Which types of cubic operator raise the lower bound

Example 1: cis-diazene, in cc-pVDZ

cis-diazene (H₂N₂, SMILES [H]/N=N\[H], with its heavy atoms numbered from the left). Its nuclei are fixed at these points, in Å:
H1 0 −1.109 −0.799
N2 0 −0.602 0.114
N3 0 0.602 0.114
H4 0 1.109 −0.799
We keep 12 electrons in 36 localized RHF/cc-pVDZ orbitals, and freeze 4 core electrons. Filled in Hartree–Fock: 1 = σ(H1–N2), 2 = sp(N2), 3 = σ(N2–N3), 4 = πx(N2–N3), 5 = sp(N3), 6 = σ(N3–H4). Empty: 7 = σ*(H1–N2), 8 = σ*(N2–N3), 9 = πx*(N2–N3), 10 = σ*(N3–H4). Outer (empty, and beyond the valence shells): 11–14 = s, px, py, pz on H1; 15–23 = s, px, py, pz, dxy, dyz, dz², dxz, dx²−y² on N2; 24–32 = s, px, py, pz, dxy, dyz, dz², dxz, dx²−y² on N3; 33–36 = s, px, py, pz on H4.

H is the Hamiltonian in these orbitals, defined by its integrals rounded to doubles, and E₀ is its lowest singlet energy, in this finite basis and not the continuum. Energies are in millihartree, measured from the Hartree–Fock energy, rounded to −109.99490 hartree. Hartree–Fock means the solution that our iterations reach, which need not be the lowest. Bounds are proved, rounding errors included, and other numbers are only computed. The bounds are rounded outwards, and the windows between them come from the printed numbers, as do percentages. A solve can stop short of its optimum, usually by under 0.1 millihartree, so two solves of the same program can differ slightly.

A lower bound L comes from a semidefinite program that writes H − L as a sum of squares, plus terms that vanish at this electron number and spin. The P, Q and G conditions supply the squares O†O in which O is a sum of terms a_p a_q (P), of terms a†_p a†_q (Q), or of terms a†_p a_q and a constant (G). The T2′ condition supplies (C + u)†(C + u) + (C + v)(C + v)†, whose three-body parts cancel. Here C is a sum of cubic terms a†_p a_q a_r, and u and v are sums of single annihilators. We use the doublet part of T2′, in which C has spin ½ and is a sum of terms E_pq a_r, where E_pq = a†_p↑ a_q↑ + a†_p↓ a_q↓. The dual program minimizes the energy over one- and two-electron density matrices that give the vanishing terms a zero mean and no allowed square a negative one. No real state need have these relaxed density matrices. A square's mean is a quadratic form in its coefficients, so each condition says that this form's matrix has no negative eigenvalue. To write it, we normal-order the terms with respect to Hartree–Fock, and count distinct products of spin-orbital operators as orthonormal.

An upper bound comes from a trial state, for which we try two or more choices of orbitals and starting point, suggested by a rough solve with T2′, and keep the most promising. Apart from the bound, we compute the state's second-order perturbation correction, from a random sample of its terms if there are too many to sum.

A selected-CI trial state of about 1 million determinants in natural orbitals gives E₀ ≤ −353.9, and second-order perturbation theory would lower its energy by 5.9. P, Q and G give E₀ ≥ −457.4, so the window between the bounds is 103.5 wide.

The whole T2′ matrix has rows for 36³ = 46656 index triples pqr. It gives E₀ ≥ −362.0, a window of 8.1. We now build it up by type, with u and v ranging over all orbitals. We sort the orbitals into classes: π = 4 (filled π); Π = 9 (empty π); f = 1–3, 5, 6 (other filled); e = 7, 8, 10–36 (other empty). A pattern such as e†πe stands for the terms a†_p a_q a_r with p in e, one of q and r in π and the other in e, and ∗ is any orbital. Each round tries adding each of several patterns, and keeps the one that gains most. We stop after 11 rounds, or sooner if we have 94% of the whole matrix's gain or fewer than three candidates.

Before trying a change, we find the lowest and the fifth-lowest eigenvalue of the enlarged T2′ matrix at the present relaxed density matrices, in thousandths. A negative eigenvalue is a violation, and any above −0.05 is shown as 0.

We consider the patterns with at most one ∗. A round's candidates are those that hold under 45% of all triples and would add something, counting as one any that would add the same triples. If that makes 20 or more, we cut them down to those that would add at least 10% to our triples, or at least 2% of all triples. If there are more than twelve candidates, we make a quick estimate of the lowest eigenvalue with each, and try the seven with the lowest estimates, and four others at random.

Round 1. We try 11 of the 63 candidates.
pattern | new triples | lowest eigenvalue | fifth
π†πe | 58 | 0 | 0
π†Πf | 10 | 0 | 0
Π†πf | 10 | 0 | 0
f†Πe | 290 | 0 | 0
f†f∗ | 1675 | −5.0 | −4.2
f†ee | 4205 | −5.7 | 0
f†e∗ | 6235 | −10.6 | −4.2
e†fe | 8410 | −5.6 | −2.5
e†f∗ | 9715 | −7.6 | −4.4
∗†ff | 900 | −6.1 | −2.1
∗†fe | 10440 | −7.2 | −4.6
Gains (here and below, from the unrounded bounds), largest first: e†f∗ 22.6, ∗†fe 12.2, e†fe 8.7, f†e∗ 5.6, ∗†ff 4.3, f†ee 1.5, f†f∗ 1.2, π†πe 0.00, π†Πf 0.00, Π†πf 0.00, f†Πe 0.00.
We add e†f∗, which makes 9715 triples and gives E₀ ≥ −434.9, a window of 81.0.

Round 2, with e†f∗. We try 11 of the 13 candidates.
pattern | new triples | lowest eigenvalue | fifth
π†e∗ | 1247 | −2.0 | −0.8
f†fe | 1450 | −3.9 | −2.1
f†f∗ | 1675 | −8.3 | −6.2
f†ee | 4205 | −4.2 | −1.0
f†e∗ | 6235 | −9.1 | −4.2
e†π∗ | 1769 | −2.7 | −1.5
e†Πe | 1682 | −1.0 | −0.6
e†Π∗ | 1769 | −1.8 | −1.1
∗†πe | 2088 | −2.7 | −1.8
∗†Πe | 2088 | −3.3 | −1.5
∗†fe | 2030 | −4.2 | −2.3
Gains, largest first: f†e∗ 18.5, f†f∗ 17.3, ∗†fe 11.3, ∗†πe 9.0, f†fe 8.6, e†π∗ 8.2, f†ee 8.0, ∗†Πe 7.2, π†e∗ 5.0, e†Π∗ 3.9, e†Πe 2.0.
We add f†e∗, which makes 15950 triples and gives E₀ ≥ −416.4, a window of 62.5.

Round 3, with e†f∗ and f†e∗.
pattern | new triples | lowest eigenvalue | fifth
π†e∗ | 1247 | −3.8 | −1.5
Π†e∗ | 1247 | −2.2 | −1.0
e†πe | 1682 | −2.4 | −0.9
e†π∗ | 1769 | −2.5 | −1.2
e†Πe | 1682 | −1.0 | −0.7
e†Π∗ | 1769 | −1.5 | −1.1
∗†πe | 1798 | −2.5 | −1.4
∗†Πe | 1798 | −2.7 | −1.2
Gains, largest first: e†π∗ 8.2, ∗†πe 7.9, π†e∗ 7.7, ∗†Πe 6.8, Π†e∗ 5.6, e†Π∗ 4.9, e†πe 4.8, e†Πe 2.5.
We add e†π∗, which makes 17719 triples and gives E₀ ≥ −408.2, a window of 54.3.

Round 4, with e†f∗, f†e∗ and e†π∗.
pattern | new triples | lowest eigenvalue | fifth
π†e∗ | 1247 | −3.3 | −0.6
Π†e∗ | 1247 | −1.8 | −0.7
e†Πe | 1682 | −0.9 | −0.7
e†Π∗ | 1711 | −1.1 | −0.7
∗†Πe | 1798 | −2.4 | −1.0
Gains, largest first: π†e∗ 7.3, ∗†Πe 6.9, Π†e∗ 5.8, e†Π∗ 3.2, e†Πe 2.9.
We add π†e∗, which makes 18966 triples and gives E₀ ≥ −400.9, a window of 47.0.

Round 5, with e†f∗, f†e∗, e†π∗ and π†e∗.
pattern | new triples | lowest eigenvalue | fifth
Π†e∗ | 1247 | −1.0 | −0.6
e†Πe | 1682 | −0.7 | −0.5
e†Π∗ | 1711 | −1.0 | −0.6
∗†Πe | 1740 | −0.9 | −0.6
Gains, largest first: Π†e∗ 4.5, ∗†Πe 3.6, e†Π∗ 2.9, e†Πe 2.6.
We add Π†e∗, which makes 20213 triples and gives E₀ ≥ −396.4, a window of 42.5.

So 43% of the triples gain 61.0 of the possible 95.4, or 64%.

Example 2: cis-diazene with its N2–N3–H4 angle at 75°, in 6-31G

The definitions and methods carry over from above, with every symbol now referring to this example.

cis-diazene (H₂N₂, SMILES [H]/N=N\[H], with its heavy atoms numbered from the left), with its N2–N3–H4 angle set to 75°. Its nuclei are fixed at these points, in Å:
H1 0.66 −1.148 0
N2 −0.186 −0.535 0
N3 −0.041 0.661 0
H4 0.928 0.271 0
We keep 12 electrons in 20 localized RHF/6-31G orbitals, and freeze 4 core electrons. Filled in Hartree–Fock: 1 = σ(H1–N2), 2 = sp(N2), 3 = σ(N2–N3), 4 = πz(N2–N3), 5 = sp(N3), 6 = σ(N3–H4). Empty: 7 = σ*(H1–N2), 8 = σ*(N2–N3), 9 = πz*(N2–N3), 10 = σ*(N3–H4). Outer (empty, and beyond the valence shells): 11 = s on H1; 12–15 = s, px, py, pz on N2; 16–19 = s, px, py, pz on N3; 20 = s on H4.

Energies are in millihartree, measured from the Hartree–Fock energy, rounded to −109.80615 hartree.

A selected-CI trial state of about 500,000 determinants in localized orbitals gives E₀ ≤ −249.9, and second-order perturbation theory would lower its energy by 0.72. P, Q and G give E₀ ≥ −316.9, so the window between the bounds is 67.0 wide.

The whole T2′ matrix has rows for 20³ = 8000 index triples pqr. It gives E₀ ≥ −252.8, a window of 2.9. We now build it up by type, with u and v ranging over all orbitals. We sort the orbitals into classes: π = 4 (filled π); Π = 9 (empty π); f = 1–3, 5, 6 (other filled); e = 7, 8, 10–20 (other empty). Each round tries adding each of several patterns, and keeps the one that gains most per new triple.

We consider the patterns with at most one ∗. A round's candidates are all those that would add something, counting as one any that would add the same triples. If that makes 20 or more, we cut them down to those that would add at least 10% to our triples. If there are more than twelve candidates, we make a quick estimate of the lowest eigenvalue with each, and try the seven with the lowest ratio of that to (new triples)^0.6, and four others at random.

Round 1. We try 11 of the 66 candidates.
pattern | new triples | lowest eigenvalue | fifth
π†fe | 130 | −5.0 | 0
π†f∗ | 175 | −5.1 | 0
Π†π∗ | 39 | 0 | 0
f†πΠ | 10 | −0.9 | 0
f†Πf | 50 | −3.9 | −0.3
f†Π∗ | 195 | −4.1 | −1.4
e†ΠΠ | 13 | 0 | 0
e†ff | 325 | −5.6 | −0.6
∗†πe | 520 | −1.8 | −0.5
∗†ff | 500 | −7.3 | −2.2
∗†fe | 2600 | −7.8 | −5.7
Gains (here and below, from the unrounded bounds), largest first: ∗†fe 10.9, ∗†ff 3.2, e†ff 1.8, π†f∗ 0.22, π†fe 0.21, f†Π∗ 0.18, f†Πf 0.15, ∗†πe 0.07, f†πΠ 0.01, Π†π∗ 0.00, e†ΠΠ 0.00.
We add ∗†ff, which makes 500 triples and gives E₀ ≥ −313.6, a window of 63.7.

Round 2, with ∗†ff. We try 11 of the 34 candidates.
pattern | new triples | lowest eigenvalue | fifth
π†fe | 130 | −4.7 | −1.4
π†f∗ | 150 | −6.0 | −3.0
Π†fe | 130 | −4.8 | −1.1
Π†f∗ | 150 | −9.8 | −3.7
Π†ee | 169 | −0.2 | 0
f†Πf | 50 | −4.6 | −0.8
e†f∗ | 1950 | −8.6 | −6.1
e†ee | 2197 | −6.0 | −1.8
e†e∗ | 4563 | −9.4 | −7.1
∗†πf | 200 | −10.0 | −1.8
∗†Πf | 200 | −6.4 | −3.1
Gains, largest first: e†e∗ 20.8, e†f∗ 17.0, ∗†πf 11.3, Π†f∗ 8.0, ∗†Πf 4.5, π†f∗ 4.4, e†ee 4.1, Π†fe 0.56, π†fe 0.44, f†Πf 0.21, Π†ee 0.11.
We add ∗†πf, which makes 700 triples and gives E₀ ≥ −302.4, a window of 52.5.

Round 3, with ∗†ff and ∗†πf. We try 11 of the 30 candidates.
pattern | new triples | lowest eigenvalue | fifth
π†fe | 130 | −3.3 | −0.5
π†f∗ | 140 | −3.3 | −1.9
Π†f∗ | 140 | −2.6 | −1.2
f†Πe | 130 | −2.3 | −0.6
f†Π∗ | 195 | −5.9 | −3.3
f†fe | 650 | −8.2 | −4.9
f†f∗ | 700 | −8.2 | −5.4
f†ee | 845 | −10.5 | −2.6
e†e∗ | 4563 | −10.1 | −7.0
∗†Πf | 200 | −5.8 | −3.5
∗†Πe | 520 | −3.4 | −1.8
Gains, largest first: e†e∗ 24.9, f†f∗ 8.4, f†fe 8.0, f†ee 5.4, ∗†Πf 3.3, ∗†Πe 2.1, f†Π∗ 1.7, Π†f∗ 0.66, π†f∗ 0.60, π†fe 0.26, f†Πe 0.12.
We add ∗†Πf, which makes 900 triples and gives E₀ ≥ −299.1, a window of 49.2.

Round 4, with ∗†ff, ∗†πf and ∗†Πf. We try 11 of the 24 candidates.
pattern | new triples | lowest eigenvalue | fifth
π†fe | 130 | −3.4 | −1.7
f†πe | 130 | −3.4 | −1.9
f†π∗ | 145 | −3.4 | −1.9
f†Πe | 130 | −3.8 | −0.7
f†Π∗ | 145 | −4.0 | −1.4
f†fe | 650 | −7.7 | −4.6
f†ee | 845 | −10.5 | −2.2
e†πe | 338 | −5.4 | −2.1
e†Π∗ | 377 | −4.8 | −2.5
e†fe | 1690 | −9.5 | −5.5
∗†ee | 3380 | −12.3 | −5.4
Gains, largest first: e†fe 16.2, ∗†ee 15.0, f†fe 7.7, f†ee 6.3, e†Π∗ 4.5, e†πe 3.0, f†π∗ 1.7, f†Π∗ 1.5, f†πe 1.2, π†fe 0.69, f†Πe 0.65.
We add e†Π∗, which makes 1277 triples and gives E₀ ≥ −294.6, a window of 44.7.

Round 5, with ∗†ff, ∗†πf, ∗†Πf and e†Π∗. We try 11 of the 22 candidates.
pattern | new triples | lowest eigenvalue | fifth
π†fe | 130 | −3.5 | −1.3
Π†ee | 169 | −0.2 | 0
Π†e∗ | 351 | −3.2 | −1.6
f†πe | 130 | −3.4 | −2.2
f†π∗ | 145 | −3.6 | −2.9
f†Πe | 130 | −2.7 | −0.3
f†Π∗ | 145 | −3.7 | −2.5
f†ee | 845 | −9.9 | −1.7
e†πe | 338 | −4.9 | −1.3
e†ee | 2197 | −5.3 | −2.5
e†e∗ | 4225 | −10.0 | −6.7
Gains, largest first: e†e∗ 24.4, e†ee 6.4, f†ee 5.9, f†π∗ 3.2, Π†e∗ 2.9, e†πe 2.5, f†πe 2.4, f†Π∗ 1.8, π†fe 0.91, f†Πe 0.71, Π†ee 0.08.
We add f†π∗, which makes 1422 triples and gives E₀ ≥ −291.4, a window of 41.5.

Round 6, with ∗†ff, ∗†πf, ∗†Πf, e†Π∗ and f†π∗. We try 11 of the 16 candidates.
pattern | new triples | lowest eigenvalue | fifth
π†ee | 169 | −0.5 | 0
π†e∗ | 351 | −3.4 | −1.9
Π†ee | 169 | −0.2 | −0.1
Π†e∗ | 351 | −2.2 | −1.1
f†fe | 650 | −5.5 | −3.7
f†ee | 845 | −9.3 | −1.6
f†e∗ | 1625 | −10.6 | −5.0
e†πe | 338 | −4.4 | −1.3
e†π∗ | 351 | −4.4 | −1.9
∗†πe | 390 | −4.4 | −2.6
∗†ee | 3380 | −11.1 | −4.7
Gains, largest first: ∗†ee 13.7, f†e∗ 12.7, f†fe 7.6, f†ee 5.6, e†π∗ 4.8, ∗†πe 4.7, Π†e∗ 2.4, e†πe 2.3, π†e∗ 2.0, π†ee 0.19, Π†ee 0.13.
We add e†π∗, which makes 1773 triples and gives E₀ ≥ −286.7, a window of 36.8.

Round 7, with ∗†ff, ∗†πf, ∗†Πf, e†Π∗, f†π∗ and e†π∗.
pattern | new triples | lowest eigenvalue | fifth
π†e∗ | 351 | −2.0 | −1.2
Π†e∗ | 351 | −2.6 | −1.2
f†fe | 650 | −4.9 | −3.2
f†ee | 845 | −8.0 | −0.9
f†e∗ | 1625 | −9.1 | −4.1
e†fe | 1690 | −6.8 | −4.1
e†ee | 2197 | −4.1 | −1.4
e†e∗ | 3887 | −7.4 | −5.2
∗†Πe | 182 | −2.2 | −1.4
∗†fe | 2600 | −7.5 | −5.5
∗†ee | 3380 | −9.7 | −4.2
Gains, largest first: ∗†fe 21.3, e†e∗ 18.7, e†fe 15.3, f†e∗ 12.1, ∗†ee 11.9, f†fe 6.9, f†ee 5.6, e†ee 4.5, Π†e∗ 3.5, ∗†Πe 2.8, π†e∗ 2.3.
We add ∗†Πe, which makes 1955 triples and gives E₀ ≥ −283.9, a window of 34.0.

Round 8, with ∗†ff, ∗†πf, ∗†Πf, e†Π∗, f†π∗, e†π∗ and ∗†Πe.
pattern | new triples | lowest eigenvalue | fifth
π†e∗ | 325 | −0.8 | −0.5
Π†e∗ | 325 | −1.9 | −0.5
f†fe | 650 | −4.7 | −2.9
f†ee | 845 | −8.6 | −1.1
f†e∗ | 1495 | −9.6 | −4.2
e†fe | 1690 | −6.4 | −4.0
e†ee | 2197 | −4.0 | −1.5
e†e∗ | 3887 | −7.1 | −5.4
∗†fe | 2600 | −7.4 | −5.4
∗†ee | 3380 | −10.2 | −4.1
Gains, largest first: ∗†fe 21.2, e†e∗ 19.3, ∗†ee 17.7, e†fe 16.1, f†e∗ 14.7, f†ee 10.1, f†fe 6.3, e†ee 4.5, Π†e∗ 2.1, π†e∗ 1.0.
We add f†ee, which makes 2800 triples and gives E₀ ≥ −273.8, a window of 23.9.

Round 9, with ∗†ff, ∗†πf, ∗†Πf, e†Π∗, f†π∗, e†π∗, ∗†Πe and f†ee.
pattern | new triples | lowest eigenvalue | fifth
π†e∗ | 325 | −1.1 | −0.6
Π†e∗ | 325 | −0.7 | −0.5
f†fe | 650 | −3.1 | −1.6
e†fe | 1690 | −4.5 | −3.2
e†ee | 2197 | −2.7 | −1.6
e†e∗ | 3887 | −5.7 | −3.9
∗†fe | 2600 | −6.0 | −4.1
∗†ee | 2535 | −3.4 | −2.4
Gains, largest first: ∗†fe 15.7, e†e∗ 14.2, e†fe 12.7, ∗†ee 7.6, e†ee 4.8, f†fe 4.6, π†e∗ 2.6, Π†e∗ 1.4.
We add π†e∗, which makes 3125 triples and gives E₀ ≥ −271.1, a window of 21.2.

Round 10, with ∗†ff, ∗†πf, ∗†Πf, e†Π∗, f†π∗, e†π∗, ∗†Πe, f†ee and π†e∗.
pattern | new triples | lowest eigenvalue | fifth
Π†e∗ | 325 | −0.8 | −0.4
f†fe | 650 | −3.1 | −1.6
e†fe | 1690 | −4.6 | −3.1
e†ee | 2197 | −2.7 | −1.7
e†e∗ | 3887 | −5.6 | −3.9
∗†fe | 2470 | −6.0 | −4.1
∗†ee | 2366 | −2.9 | −1.8
Gains, largest first: ∗†fe 13.8, e†e∗ 13.1, e†fe 11.5, ∗†ee 5.6, e†ee 5.0, f†fe 4.8, Π†e∗ 1.0.
We add f†fe, which makes 3775 triples and gives E₀ ≥ −266.3, a window of 16.4.

Round 11, with ∗†ff, ∗†πf, ∗†Πf, e†Π∗, f†π∗, e†π∗, ∗†Πe, f†ee, π†e∗ and f†fe.
pattern | new triples | lowest eigenvalue | fifth
e†fe | 1690 | −2.7 | −1.7
e†ee | 2197 | −2.2 | −1.1
e†e∗ | 3887 | −3.2 | −2.6
∗†fe | 1820 | −2.7 | −1.7
∗†ee | 2366 | −2.3 | −1.1
Gains, largest first: e†e∗ 10.0, ∗†fe 9.0, e†fe 8.7, ∗†ee 5.7, e†ee 5.1.
We add e†fe, which makes 5465 triples and gives E₀ ≥ −257.6, a window of 7.7.

So 68% of the triples gain 59.3 of the possible 64.1, or 93%.

Example 3: cis-diazene with its N2–N3–H4 angle at 155°, in 6-31G

The definitions and methods carry over from above, with every symbol now referring to this example.

cis-diazene (H₂N₂, SMILES [H]/N=N\[H], with its heavy atoms numbered from the left), with its N2–N3–H4 angle set to 155°. Its nuclei are fixed at these points, in Å:
H1 −0.263 −1.382 0
N2 −0.518 −0.368 0
N3 0.362 0.454 0
H4 1.355 0.779 0
We keep 12 electrons in 20 localized RHF/6-31G orbitals, and freeze 4 core electrons. Filled in Hartree–Fock: 1 = σ(H1–N2), 2 = sp(N2), 3 = σ(N2–N3), 4 = πz(N2–N3), 5 = sp(N3), 6 = σ(N3–H4). Empty: 7 = σ*(H1–N2), 8 = σ*(N2–N3), 9 = πz*(N2–N3), 10 = σ*(N3–H4). Outer (empty, and beyond the valence shells): 11 = s on H1; 12–15 = s, px, py, pz on N2; 16–19 = s, px, py, pz on N3; 20 = s on H4.

Energies are in millihartree, measured from the Hartree–Fock energy, rounded to −109.86960 hartree.

A selected-CI trial state of about 500,000 determinants in localized orbitals gives E₀ ≤ −246.3, and second-order perturbation theory would lower its energy by 0.75. P, Q and G give E₀ ≥ −314.8, so the window between the bounds is 68.5 wide.

The whole T2′ matrix has rows for 20³ = 8000 index triples pqr. It gives E₀ ≥ −249.2, a window of 2.9. We now build it up by type, with u and v ranging over all orbitals. We sort the orbitals into classes: π = 4 (filled π); Π = 9 (empty π); f = 1–3, 5, 6 (other filled); e = 7, 8, 10–20 (other empty). Each round tries adding each of several patterns, and keeps the one that gains most per new triple.

We consider the patterns with at most one ∗. A round's candidates are those that hold under 45% of all triples and would add something, counting as one any that would add the same triples. If that makes 20 or more, we cut them down to those that would add at least 10% to our triples, or at least 2% of all triples. If there are more than twelve candidates, we make a quick estimate of the lowest eigenvalue with each, and try the seven with the lowest ratio of that to (new triples)^0.6, and four others at random.

Round 1. We try 11 of the 65 candidates.
pattern | new triples | lowest eigenvalue | fifth
π†πΠ | 2 | 0 | 0
π†fe | 130 | −3.9 | 0
π†f∗ | 175 | −4.0 | −0.2
Π†π∗ | 39 | 0 | 0
Π†f∗ | 175 | −1.8 | 0
f†πΠ | 10 | −1.2 | 0
f†Πf | 50 | −3.4 | 0
f†Π∗ | 195 | −3.6 | −1.1
e†Πf | 130 | 0 | 0
e†ff | 325 | −4.9 | −0.5
∗†ff | 500 | −6.9 | −1.8
Gains (here and below, from the unrounded bounds), largest first: ∗†ff 3.2, e†ff 1.7, π†f∗ 0.20, π†fe 0.19, f†Π∗ 0.13, f†Πf 0.08, Π†f∗ 0.04, f†πΠ 0.01, π†πΠ 0.00, Π†π∗ 0.00, e†Πf 0.00.
We add ∗†ff, which makes 500 triples and gives E₀ ≥ −311.6, a window of 65.3.

Round 2, with ∗†ff. We try 11 of the 33 candidates.
pattern | new triples | lowest eigenvalue | fifth
π†fe | 130 | −4.5 | −2.1
π†f∗ | 150 | −6.2 | −3.4
π†ee | 169 | −0.9 | 0
Π†fe | 130 | −5.1 | −1.2
Π†f∗ | 150 | −9.6 | −3.6
Π†ee | 169 | −0.3 | 0
f†Πf | 50 | −4.1 | 0
f†Π∗ | 195 | −4.3 | −2.1
e†πf | 130 | −1.4 | −1.1
∗†πf | 200 | −9.9 | −1.7
∗†Πf | 200 | −6.8 | −2.0
Gains, largest first: ∗†πf 10.2, Π†f∗ 7.2, π†f∗ 4.5, ∗†Πf 4.5, e†πf 1.6, f†Π∗ 1.2, Π†fe 0.53, π†fe 0.50, f†Πf 0.13, Π†ee 0.11, π†ee 0.08.
We add ∗†πf, which makes 700 triples and gives E₀ ≥ −301.5, a window of 55.2.

Round 3, with ∗†ff and ∗†πf. We try 11 of the 29 candidates.
pattern | new triples | lowest eigenvalue | fifth
π†fe | 130 | −2.9 | −1.0
Π†fe | 130 | −3.0 | −0.7
Π†f∗ | 140 | −3.0 | −1.6
Π†ee | 169 | −0.3 | 0
f†π∗ | 145 | −3.5 | −0.7
f†Π∗ | 195 | −5.4 | −3.6
f†fe | 650 | −7.4 | −5.2
e†Πf | 130 | −3.0 | −1.0
e†f∗ | 1820 | −9.0 | −5.9
∗†Πf | 200 | −5.5 | −3.8
∗†Πe | 520 | −3.3 | −1.7
Gains, largest first: e†f∗ 18.0, f†fe 8.0, ∗†Πf 3.4, ∗†Πe 2.1, e†Πf 1.9, f†Π∗ 1.5, Π†f∗ 0.81, f†π∗ 0.76, Π†fe 0.34, π†fe 0.30, Π†ee 0.15.
We add ∗†Πf, which makes 900 triples and gives E₀ ≥ −298.0, a window of 51.7.

Round 4, with ∗†ff, ∗†πf and ∗†Πf. We try 11 of the 23 candidates.
pattern | new triples | lowest eigenvalue | fifth
π†fe | 130 | −3.8 | −1.5
f†πe | 130 | −3.3 | −2.1
f†π∗ | 145 | −3.3 | −2.1
f†Πe | 130 | −4.7 | −0.5
f†Π∗ | 145 | −4.7 | −1.6
f†ee | 845 | −8.6 | −2.2
e†πe | 338 | −5.7 | −2.0
e†π∗ | 377 | −5.7 | −2.5
e†Πe | 338 | −4.0 | −2.4
e†fe | 1690 | −9.7 | −5.6
∗†πe | 520 | −6.1 | −3.8
Gains, largest first: e†fe 16.6, ∗†πe 6.9, f†ee 5.9, e†π∗ 5.8, e†Πe 2.9, e†πe 2.8, f†π∗ 1.7, f†Π∗ 1.5, f†πe 1.2, π†fe 0.81, f†Πe 0.71.
We add e†π∗, which makes 1277 triples and gives E₀ ≥ −292.3, a window of 46.0.

Round 5, with ∗†ff, ∗†πf, ∗†Πf and e†π∗. We try 11 of the 21 candidates.
pattern | new triples | lowest eigenvalue | fifth
π†fe | 130 | −2.7 | −1.0
Π†ee | 169 | −0.2 | −0.1
Π†e∗ | 351 | −4.0 | −2.2
f†πe | 130 | −2.7 | −1.6
f†π∗ | 145 | −2.9 | −2.1
f†Πe | 130 | −4.8 | −1.2
f†Π∗ | 145 | −4.8 | −2.5
e†Πe | 338 | −3.9 | −1.9
e†fe | 1690 | −8.5 | −5.2
∗†πe | 182 | −3.8 | −2.2
∗†Πe | 520 | −5.9 | −3.2
Gains, largest first: e†fe 17.0, ∗†Πe 6.8, Π†e∗ 5.2, ∗†πe 4.2, e†Πe 3.0, f†Π∗ 2.9, f†π∗ 2.0, f†Πe 1.9, f†πe 1.2, π†fe 0.67, Π†ee 0.22.
We add ∗†πe, which makes 1459 triples and gives E₀ ≥ −288.1, a window of 41.8.

Round 6, with ∗†ff, ∗†πf, ∗†Πf, e†π∗ and ∗†πe. We try 11 of the 14 candidates.
pattern | new triples | lowest eigenvalue | fifth
π†ee | 169 | −0.5 | −0.2
π†e∗ | 325 | −3.4 | −1.8
f†fe | 650 | −5.5 | −3.8
f†ee | 845 | −7.6 | −1.6
f†e∗ | 1625 | −9.0 | −5.0
e†Πe | 338 | −3.7 | −2.2
e†Π∗ | 351 | −3.8 | −2.3
e†ee | 2197 | −4.6 | −1.8
∗†Πe | 520 | −4.5 | −2.6
∗†fe | 2600 | −9.0 | −6.9
∗†ee | 3380 | −9.7 | −4.9
Gains, largest first: ∗†fe 23.6, ∗†ee 16.3, f†e∗ 15.6, f†ee 8.5, f†fe 6.7, ∗†Πe 6.2, e†ee 5.5, e†Π∗ 4.6, e†Πe 4.1, π†e∗ 2.1, π†ee 0.60.
We add e†Π∗, which makes 1810 triples and gives E₀ ≥ −283.5, a window of 37.2.

Round 7, with ∗†ff, ∗†πf, ∗†Πf, e†π∗, ∗†πe and e†Π∗.
pattern | new triples | lowest eigenvalue | fifth
π†ee | 169 | −0.4 | −0.2
π†e∗ | 325 | −2.8 | −1.3
Π†ee | 169 | −0.1 | −0.1
Π†e∗ | 325 | −1.1 | −0.5
f†fe | 650 | −4.8 | −2.9
f†ee | 845 | −6.7 | −0.9
f†e∗ | 1625 | −7.9 | −4.3
e†fe | 1690 | −6.6 | −4.5
e†ee | 2197 | −4.5 | −1.7
∗†Πe | 182 | −1.9 | −0.8
∗†fe | 2600 | −7.8 | −5.9
∗†ee | 3380 | −8.8 | −4.7
Gains, largest first: ∗†fe 21.4, e†fe 15.7, ∗†ee 14.8, f†e∗ 13.7, f†ee 7.4, f†fe 6.0, e†ee 5.2, ∗†Πe 2.1, π†e∗ 1.8, Π†e∗ 1.5, π†ee 0.50, Π†ee 0.26.
We add ∗†Πe, which makes 1992 triples and gives E₀ ≥ −281.4, a window of 35.1.

Round 8, with ∗†ff, ∗†πf, ∗†Πf, e†π∗, ∗†πe, e†Π∗ and ∗†Πe.
pattern | new triples | lowest eigenvalue | fifth
π†ee | 169 | −0.6 | −0.2
π†e∗ | 299 | −2.2 | −0.8
Π†ee | 169 | −0.3 | −0.1
Π†e∗ | 299 | −1.2 | −0.4
f†fe | 650 | −4.6 | −2.7
f†ee | 845 | −7.4 | −1.1
f†e∗ | 1495 | −8.6 | −4.2
e†fe | 1690 | −6.4 | −4.5
e†ee | 2197 | −4.5 | −1.7
∗†fe | 2600 | −7.5 | −5.9
∗†ee | 3380 | −9.5 | −4.8
Gains, largest first: ∗†fe 21.1, ∗†ee 17.1, e†fe 16.0, f†e∗ 13.8, f†ee 8.9, f†fe 5.6, e†ee 5.3, π†e∗ 1.3, Π†e∗ 1.1, π†ee 0.70, Π†ee 0.23.
We add f†ee, which makes 2837 triples and gives E₀ ≥ −272.5, a window of 26.2.

Round 9, with ∗†ff, ∗†πf, ∗†Πf, e†π∗, ∗†πe, e†Π∗, ∗†Πe and f†ee.
pattern | new triples | lowest eigenvalue | fifth
π†ee | 169 | −1.1 | −0.3
π†e∗ | 299 | −1.1 | −0.7
Π†ee | 169 | −0.2 | −0.1
Π†e∗ | 299 | −1.0 | −0.5
f†fe | 650 | −3.2 | −1.6
e†fe | 1690 | −4.9 | −3.5
e†ee | 2197 | −3.2 | −1.8
∗†fe | 2600 | −6.3 | −4.4
∗†ee | 2535 | −3.9 | −2.6
Gains, largest first: ∗†fe 16.4, e†fe 12.8, ∗†ee 8.2, e†ee 5.3, f†fe 4.9, π†e∗ 2.6, π†ee 2.3, Π†e∗ 1.4, Π†ee 0.44.
We add π†ee, which makes 3006 triples and gives E₀ ≥ −270.2, a window of 23.9.

Round 10, with ∗†ff, ∗†πf, ∗†Πf, e†π∗, ∗†πe, e†Π∗, ∗†Πe, f†ee and π†ee.
pattern | new triples | lowest eigenvalue | fifth
Π†ee | 169 | −0.3 | −0.1
Π†e∗ | 299 | −1.1 | −0.4
f†fe | 650 | −3.1 | −1.6
e†fe | 1690 | −4.9 | −3.2
e†ee | 2197 | −3.1 | −1.8
∗†fe | 2600 | −6.2 | −4.2
∗†ee | 2366 | −3.2 | −2.0
Gains, largest first: ∗†fe 14.7, e†fe 11.6, ∗†ee 5.9, e†ee 5.3, f†fe 5.0, Π†e∗ 1.0, Π†ee 0.53.
We add f†fe, which makes 3656 triples and gives E₀ ≥ −265.2, a window of 18.9.

Round 11, with ∗†ff, ∗†πf, ∗†Πf, e†π∗, ∗†πe, e†Π∗, ∗†Πe, f†ee, π†ee and f†fe.
pattern | new triples | lowest eigenvalue | fifth
Π†ee | 169 | −0.3 | −0.1
Π†e∗ | 299 | −0.7 | −0.3
e†fe | 1690 | −2.9 | −1.7
e†ee | 2197 | −2.4 | −1.1
∗†fe | 1950 | −2.9 | −1.8
∗†ee | 2366 | −2.6 | −1.1
Gains, largest first: ∗†fe 9.7, e†fe 9.0, ∗†ee 6.0, e†ee 5.3, Π†e∗ 1.0, Π†ee 0.53.
We add e†fe, which makes 5346 triples and gives E₀ ≥ −256.2, a window of 9.9.

So 67% of the triples gain 58.6 of the possible 65.6, or 89%.

Example 4: trans-diazene, in 6-31G

The definitions and methods carry over from above, with every symbol now referring to this example.

trans-diazene (H₂N₂, SMILES [H]/N=N/[H], with its heavy atoms numbered from the left). Its nuclei are fixed at these points, in Å:
H1 −0.637 −1.214 0
N2 0.188 −0.588 0
N3 −0.188 0.588 0
H4 0.637 1.214 0
We keep 12 electrons in 20 localized RHF/6-31G orbitals, and freeze 4 core electrons. Filled in Hartree–Fock: 1 = σ(H1–N2), 2 = sp(N2), 3 = σ(N2–N3), 4 = πz(N2–N3), 5 = sp(N3), 6 = σ(N3–H4). Empty: 7 = σ*(H1–N2), 8 = σ*(N2–N3), 9 = πz*(N2–N3), 10 = σ*(N3–H4). Outer (empty, and beyond the valence shells): 11 = s on H1; 12–15 = s, px, py, pz on N2; 16–19 = s, px, py, pz on N3; 20 = s on H4.

Energies are in millihartree, measured from the Hartree–Fock energy, rounded to −109.92846 hartree.

A selected-CI trial state of about 500,000 determinants in natural orbitals gives E₀ ≤ −245.3, and second-order perturbation theory would lower its energy by 0.42. P, Q and G give E₀ ≥ −307.6, so the window between the bounds is 62.3 wide.

The whole T2′ matrix has rows for 20³ = 8000 index triples pqr. It gives E₀ ≥ −247.6, a window of 2.3. We now build it up by type, with u and v ranging over all orbitals. We sort the orbitals into classes: c = 4, 9 (most correlated, with an occupation in the trial state more than 0.06 from Hartree–Fock's); f = 1–3, 5, 6 (other filled); e = 7, 8, 10–20 (other empty). A pattern such as e†ce stands for the terms a†_p a_q a_r with p in e, one of q and r in c and the other in e, and ∗ is any orbital. Each round tries adding each of several patterns, and keeps the one that gains most.

We consider the patterns with at most one ∗. A round's candidates are those that hold under 45% of all triples and would add something, counting as one any that would add the same triples. If that makes 20 or more, we cut them down to those that would add at least 10% to our triples, or at least 2% of all triples. If there are more than twelve candidates, we make a quick estimate of the lowest eigenvalue with each, and try the seven with the lowest estimates, and four others at random.

Round 1. We try 11 of the 32 candidates.
pattern | new triples | lowest eigenvalue | fifth
c†ce | 104 | 0 | 0
c†f∗ | 350 | −6.1 | −3.7
f†ce | 260 | 0 | 0
f†c∗ | 380 | −7.0 | −2.9
f†fe | 650 | −5.0 | −3.6
f†e∗ | 1755 | −7.3 | −4.7
e†cf | 260 | −0.4 | 0
e†f∗ | 2275 | −7.7 | −4.6
∗†ff | 500 | −7.2 | −1.8
∗†fe | 2600 | −6.7 | −5.2
∗†ee | 3380 | −6.5 | −3.0
Gains (here and below, from the unrounded bounds), largest first: e†f∗ 11.6, ∗†fe 10.0, f†e∗ 4.5, ∗†ee 3.4, ∗†ff 3.3, f†fe 2.4, c†f∗ 1.4, f†c∗ 0.84, e†cf 0.01, c†ce 0.00, f†ce 0.00.
We add e†f∗, which makes 2275 triples and gives E₀ ≥ −296.0, a window of 50.7.

Round 2, with e†f∗. We try 11 of the 17 candidates.
pattern | new triples | lowest eigenvalue | fifth
c†f∗ | 350 | −9.1 | −4.4
c†ee | 338 | −0.4 | −0.1
f†ce | 260 | −1.2 | −0.3
f†c∗ | 380 | −7.2 | −5.9
f†f∗ | 875 | −8.9 | −6.5
f†e∗ | 1755 | −6.9 | −5.7
e†ce | 676 | −3.0 | −1.5
∗†ce | 1040 | −4.7 | −3.8
∗†ff | 175 | −7.1 | −4.7
∗†fe | 910 | −5.7 | −3.8
∗†ee | 3380 | −6.1 | −4.1
Gains, largest first: f†f∗ 16.2, f†e∗ 14.3, c†f∗ 13.8, ∗†fe 11.0, ∗†ee 9.7, ∗†ce 9.5, f†c∗ 8.2, ∗†ff 7.7, e†ce 3.3, f†ce 1.0, c†ee 0.50.
We add f†f∗, which makes 3150 triples and gives E₀ ≥ −279.8, a window of 34.5.

Round 3, with e†f∗ and f†f∗. We try 11 of the 13 candidates.
pattern | new triples | lowest eigenvalue | fifth
c†fe | 260 | −1.1 | −0.8
c†f∗ | 350 | −4.1 | −2.2
c†e∗ | 702 | −2.8 | −1.9
f†ce | 260 | −2.9 | −1.1
f†c∗ | 280 | −3.6 | −1.9
f†ee | 845 | −2.3 | −1.3
f†e∗ | 1105 | −3.7 | −2.3
e†ce | 676 | −4.4 | −1.2
e†c∗ | 728 | −4.4 | −1.7
e†ee | 2197 | −2.0 | −1.3
∗†ce | 1040 | −6.2 | −2.6
Gains, largest first: c†f∗ 11.3, ∗†ce 10.4, e†c∗ 7.2, c†e∗ 7.0, f†e∗ 6.3, f†c∗ 5.5, e†ee 4.5, e†ce 4.2, f†ee 4.0, f†ce 2.2, c†fe 1.6.
We add c†f∗, which makes 3500 triples and gives E₀ ≥ −268.4, a window of 23.1.

Round 4, with e†f∗, f†f∗ and c†f∗. We try 11 of the 17 candidates.
pattern | new triples | lowest eigenvalue | fifth
c†cc | 8 | −8.6 | −0.9
c†c∗ | 112 | −9.3 | −2.1
c†e∗ | 442 | −2.5 | −1.6
f†cc | 20 | −3.2 | −0.6
f†ce | 260 | −1.7 | −0.6
f†c∗ | 280 | −3.8 | −1.4
e†ce | 676 | −2.5 | −1.2
e†c∗ | 728 | −3.1 | −1.6
∗†cc | 80 | −9.1 | −2.6
∗†ce | 1040 | −3.6 | −2.4
∗†ee | 3380 | −2.4 | −1.6
Gains, largest first: ∗†ce 8.5, ∗†ee 8.3, e†c∗ 8.2, ∗†cc 8.0, c†c∗ 5.3, e†ce 4.5, f†c∗ 4.2, c†e∗ 4.0, f†cc 2.5, c†cc 2.1, f†ce 1.7.
We add ∗†ce, which makes 4540 triples and gives E₀ ≥ −260.0, a window of 14.7.

Round 5, with e†f∗, f†f∗, c†f∗ and ∗†ce.
pattern | new triples | lowest eigenvalue | fifth
c†cc | 8 | −3.7 | 0
c†ee | 338 | −0.4 | −0.1
f†cc | 20 | −2.0 | −0.3
f†ee | 845 | −1.9 | −0.7
e†cc | 52 | −2.1 | −0.6
e†ee | 2197 | −1.4 | −0.9
∗†cc | 80 | −4.2 | −1.7
∗†ee | 3380 | −2.5 | −1.3
Gains, largest first: ∗†ee 7.4, ∗†cc 7.1, f†ee 3.6, e†cc 3.5, e†ee 3.4, f†cc 2.2, c†cc 1.6, c†ee 0.68.
We add ∗†ee, which makes 7920 triples and gives E₀ ≥ −252.6, a window of 7.3.

Round 6, with e†f∗, f†f∗, c†f∗, ∗†ce and ∗†ee.
pattern | new triples | lowest eigenvalue | fifth
c†cc | 8 | −3.8 | 0
f†cc | 20 | −1.8 | −0.2
e†cc | 52 | −0.7 | −0.2
∗†cc | 80 | −3.9 | −1.1
Gains, largest first: ∗†cc 5.0, f†cc 2.0, c†cc 1.7, e†cc 1.5.
We add ∗†cc, which makes 8000 triples and gives E₀ ≥ −247.6, a window of 2.3.